The critical coupling of a confined well in two dimensions

(a) A particle in two dimensions is kept in r < 1, with ψ = 0 at r = 1. It has H = p² − λv, with ħ = 1 and v = r. Enclose the coupling λ₁ above which it has a negative level.
(b) As in (a), with v = r².

Bounds are rounded outwards (lower ones down, upper ones up), and β is rounded up. Gaps and percentages come from the rounded numbers as printed.

(a) The lowest state f is radial. Here ∇²f = f″ + f′/r, with weight r. The wall sets f(1) = 0. Let G invert f ↦ −∇²f; here Grⁿ = (1 − rⁿ⁺²)/((n + 2)²). Then 1/λ₁ is the top eigenvalue of the positive Birman–Schwinger operator K = Gv. The trace of K is (Gv)(0) = 1/9, so λ₁ ≥ 9.

For f > 0 and g = Kf, −∇²g = vf, so Barta's inequality and the Rayleigh quotient of g give inf f/g ≤ λ₁ ≤ ∫vfg/∫vg². Integrals use ∫rⁿ = 1/(n + 2) with the weight.

With f = 1 − r², vf = r − r³ and g = (1/225)h, where h = 16 − 25r³ + 9r⁵.
  (16 + 16r + 16r² − 9r³ − 9r⁴)(f/g − 191/15) = 319/15 + 319r/15 − 3056r²/15 + 573r³/5 + 573r⁴/5 = (r − 3/5)²(21583/375 + 6303r/25 + 573r²/5) + (5128/9375 − 808r/1875) ≥ 0
  ∫vfh = 16/3 − 16/5 − 25/6 + 17/4 − 9/10 = 79/60
  ∫vh² = 256/3 − 400/3 + 36 + 625/9 − 450/11 + 81/13 = 29300/1287
So λ₁ ≥ 191/15 > 12.7333 and λ₁ ≤ 225·(79/60)/(29300/1287) < 13.0128.

By the trace, K's other eigenvalues are at most 1/9 − 23440/305019 ≤ 0.035 = β. This f has ∫vf² = 1/3 − 2/5 + 1/7 = 8/105, and Temple's inequality for K gives λ₁ ≥ (∫vfg − β∫vf²)/(∫vg² − β∫vfg) = (79/13500 − 0.035·(8/105))/(1172/2606175 − 0.035·(79/13500)) > 13.0067.

So 13.0067 ≤ λ₁ ≤ 13.0128, a gap of 0.047% of λ₁ itself. Numerically (uncertified) λ₁ ≈ 13.01217. On the same scale the lower bounds 9.0000, 12.7333 and 13.0067 miss it by 31%, 2.1% and 0.042%, and the upper by 0.0048%.

(b) The trace of K is (Gv)(0) = 1/16, so λ₁ ≥ 16.

With f = 1 − r², vf = r² − r⁴ and g = (1/144)h, where h = 5 − 9r⁴ + 4r⁶.
  (5 + 5r² − 4r⁴)(f/g − 768/35) = 240/7 − 768r²/7 + 3072r⁴/35 = (3072/35)(r² − 5/8)² ≥ 0
  ∫vfh = 5/4 − 5/6 − 9/8 + 13/10 − 1/3 = 31/120
  ∫vh² = 25/4 − 45/4 + 4 + 27/4 − 36/7 + 1 = 45/28
So λ₁ ≥ 768/35 > 21.94285 and λ₁ ≤ 144·(31/120)/(45/28) = 1736/75 < 23.14667.

With f = 5 − 9r⁴ + 4r⁶, vf = 5r² − 9r⁶ + 4r⁸ and g = (1/1600)h, where h = 339 − 500r⁴ + 225r⁸ − 64r¹⁰.
  (339 + 339r² − 161r⁴ − 161r⁶ + 64r⁸)(f/g − 137/6) = 519/2 + 519r²/2 − 16343r⁴/6 + 22057r⁶/6 − 4384r⁸/3 = (r² − 5/6)²[(1 − r²)(3973/18 + 4384r²/3) + 2483/18] + (563/54 − 2759r²/648) ≥ 0
  ∫vfh = 1695/4 − 5551/8 + 678/5 + 1875/4 − 1160/7 − 2025/16 + 82 − 64/5 = 62243/560
  ∫vh² = 114921/4 − 42375 + 201275/6 − 21696/7 − 28125/2 + 32000/9 + 10125/4 − 14400/11 + 512/3 = 10654925/1386
So λ₁ ≥ 137/6 > 22.83333 and λ₁ ≤ 1600·(62243/560)/(10654925/1386) < 23.13318.

By the trace, K's other eigenvalues are at most 1/16 − 2130985/49296456 ≤ 0.02 = β. This f has ∫vf² = 25/4 − 45/4 + 4 + 27/4 − 36/7 + 1 = 45/28, and Temple's inequality for K gives λ₁ ≥ (∫vfg − β∫vf²)/(∫vg² − β∫vfg) = (62243/896000 − 0.02·(45/28))/(426197/141926400 − 0.02·(62243/896000)) > 23.13149.

So 23.13149 ≤ λ₁ ≤ 23.13318, a gap of 0.0073% of λ₁ itself. Numerically (uncertified) λ₁ ≈ 23.132744. On the same scale the lower bounds 16.00000, 21.94285, 22.83333 and 23.13149 miss it by 31%, 5.1%, 1.3% and 0.0054%, and the upper bounds 23.14667 and 23.13318 by 0.060% and 0.0019%.